Ground-state bootstrap of an anharmonic well in a magnetic field

A spinless particle of unit mass and charge moves in ℝ³, with ħ = 1, in a uniform field B = 0.5 along z. H = ½(p − A)² + V, with A = ½B(−y, x, 0) and
  V = (x² + y² + z²) + 0.25(x² + y² + z²)² + (x²y² + x²z² + y²z²) − 0.25x.
Bound the ground energy E₀ on both sides.

Bounds, including those on V and trial energies, are rounded outwards (lower ones down, upper ones up). Widths and growth factors come from the printed numbers, and keep two significant digits.

Expanded,
  H = 0.5p_x² + 0.5p_y² + 0.5p_z² − 0.25xp_y + 0.25yp_x + 0.25x⁴ + 1.5x²y² + 1.5x²z² + 0.25y⁴ + 1.5y²z² + 0.25z⁴ + 1.03125x² + 1.03125y² + z² − 0.25x.
Means are averaged over the symmetries z → −z; y → −y with complex conjugation. The equations of motion are
  i[H, x] = p_x + 0.25y
  i[H, y] = p_y − 0.25x
  i[H, z] = p_z
  i[H, p_x] = 0.25p_y − x³ − 3xy² − 3xz² − 2.0625x + 0.25
  i[H, p_y] = −0.25p_x − 3x²y − y³ − 3yz² − 2.0625y
  i[H, p_z] = −3x²z − 3y²z − z³ − 2z
and stationarity gives
  O = y: ⟨p_y⟩ − 0.25⟨x⟩ = 0
  O = p_x: (4⟨p_y⟩ − 16⟨x³⟩ − 48⟨xy²⟩ − 48⟨xz²⟩ − 33⟨x⟩ + 4)/16 = 0
  O = xy: ⟨xp_y⟩ + ⟨yp_x⟩ − 0.25⟨x²⟩ + 0.25⟨y²⟩ = 0
  O = xp_x: (16⟨p_x²⟩ + 4⟨xp_y⟩ + 4⟨yp_x⟩ − 16⟨x⁴⟩ − 48⟨x²y²⟩ − 48⟨x²z²⟩ − 33⟨x²⟩ + 4⟨x⟩)/16 = 0
  O = yp_y: (16⟨p_y²⟩ − 4⟨xp_y⟩ − 4⟨yp_x⟩ − 48⟨x²y²⟩ − 16⟨y⁴⟩ − 48⟨y²z²⟩ − 33⟨y²⟩)/16 = 0
No operator lowers the ground energy, so ⟨O†[H, O]⟩ ≥ 0:
  O = x − iy: −⟨xp_y⟩ + ⟨yp_x⟩ + 0.25⟨x²⟩ + 0.25⟨y²⟩ + 1 ≥ 0
  O = p_x + ip_y: (−4⟨p_x²⟩ − 4⟨p_y²⟩ + 16⟨x³p_y⟩ − 48⟨x²yp_x⟩ + 48⟨xy²p_y⟩ + 48⟨xz²p_y⟩ − 16⟨y³p_x⟩ − 48⟨yz²p_x⟩ + 33⟨xp_y⟩ − 33⟨yp_x⟩ − 4⟨p_y⟩ + 48⟨x²⟩ + 48⟨y²⟩ + 48⟨z²⟩ + 33)/16 ≥ 0
  O = p_x − ip_y: (4⟨p_x²⟩ + 4⟨p_y²⟩ − 16⟨x³p_y⟩ + 48⟨x²yp_x⟩ − 48⟨xy²p_y⟩ − 48⟨xz²p_y⟩ + 16⟨y³p_x⟩ + 48⟨yz²p_x⟩ − 33⟨xp_y⟩ + 33⟨yp_x⟩ + 4⟨p_y⟩ + 48⟨x²⟩ + 48⟨y²⟩ + 48⟨z²⟩ + 33)/16 ≥ 0
  O = p_x − ix: (−32⟨p_x²⟩ + 8⟨xp_y⟩ − 8⟨yp_x⟩ − 32⟨x⁴⟩ − 96⟨x²y²⟩ − 96⟨x²z²⟩ − 18⟨x²⟩ + 48⟨y²⟩ + 48⟨z²⟩ + 8⟨x⟩ + 49)/32 ≥ 0
  O = p_z − iz: −⟨p_z²⟩ − 3⟨x²z²⟩ − 3⟨y²z²⟩ − ⟨z⁴⟩ + 1.5⟨x²⟩ + 1.5⟨y²⟩ − 0.5⟨z²⟩ + 1.5 ≥ 0
Products of x and p are Weyl-ordered.

The lowest Landau level and V ≥ −0.016, which a sum of squares proves, give E₀ ≥ 0.234.

By themselves, squares O†O with O above weight 2 add nothing, since their leading terms can't cancel. They count in the rows that impose both ⟨O†O⟩ ≥ 0 and ⟨O†[H, O]⟩ ≥ 0. The weights are 1 for x, y and z and 2 for each momentum. The table has the least and greatest ⟨H⟩ that the constraints allow, for all O up to a weight, from exactly checked semidefinite duals. The width between them is relative to E₀ − min V ≈ 2.68.

constraints | free moments | lower | upper | width | seconds
squares only | 24 | 2.36 | none | — | 0.03
both, weight 2 | 23 | 2.36 | 3.17 | 0.30 | 0.06
both, weight 3 | 63 | 2.6662 | 2.684 | 0.0066 | 0.5
both, weight 4 | 131 | 2.6673274 | 2.66745 | 4.6×10⁻⁵ | 5
both, weight 5 | 261 | 2.66733194 | 2.66733206 | 4.5×10⁻⁸ | 52

A trial state with 24 oscillator states a mode gives E₀ ≤ 2.66733197. With constraints left out at weight 3, each bound's distance from the opposite end of the best interval, [2.66733194, 2.66733197], grows by the factor in brackets:

restriction | lower | upper
momenta appear in no product | 2.6629 (×3.9) | 3.05 (×23)
no O above weight 2 mixes variables | 2.47 (×170) | 2.98 (×19)
⟨O†[H, O]⟩ ≥ 0 only to weight 2, stationarity kept | 2.36 (×270) | 3.17 (×30)
⟨O†O⟩ only to weight 2 | 2.36 (×270) | 3.16 (×30)

With ⟨H⟩ at most the trial state's energy, the constraints bound other means, beside uncertified values.

mean of | certified at weight 3 | an optimum with squares only
L = xp_y − yp_x | [0.0004, 0.0020] | 0.00073
x² + y² | [0.4938, 0.4963] | 0.59
x | [0.0593, 0.0640] | 0.054
x² − y² | [0.0023, 0.0054] | 0.0029
(x² + y²)² | [0.471, 0.483] | 0.52

The trial states (x + iy)ᵐ exp(−(x² + y²)/4v − z²/0.96) have energies
  m = 0: 0.25/v + 24121/30000 + 2.7825v + 3v² ≤ 2.687 at v = 0.24
  m = 1: 0.5/v + 16621/30000 + 5.565v + 9v² ≤ 4.484 at v = 0.23
At B = 0, weight 3 and a trial state put the ground energy in [2.6508, 2.6520], so the diamagnetic shift is in [0.01533, 0.01654]. In other fields, at weight 3:

B | E₀ | ⟨xp_y − yp_x⟩
0.25 | [2.654, 2.673] | [−0.0030, 0.0047]
0.75 | [2.685, 2.703] | [−0.0012, 0.0064]
1 | [2.711, 2.729] | [−0.0004, 0.0072]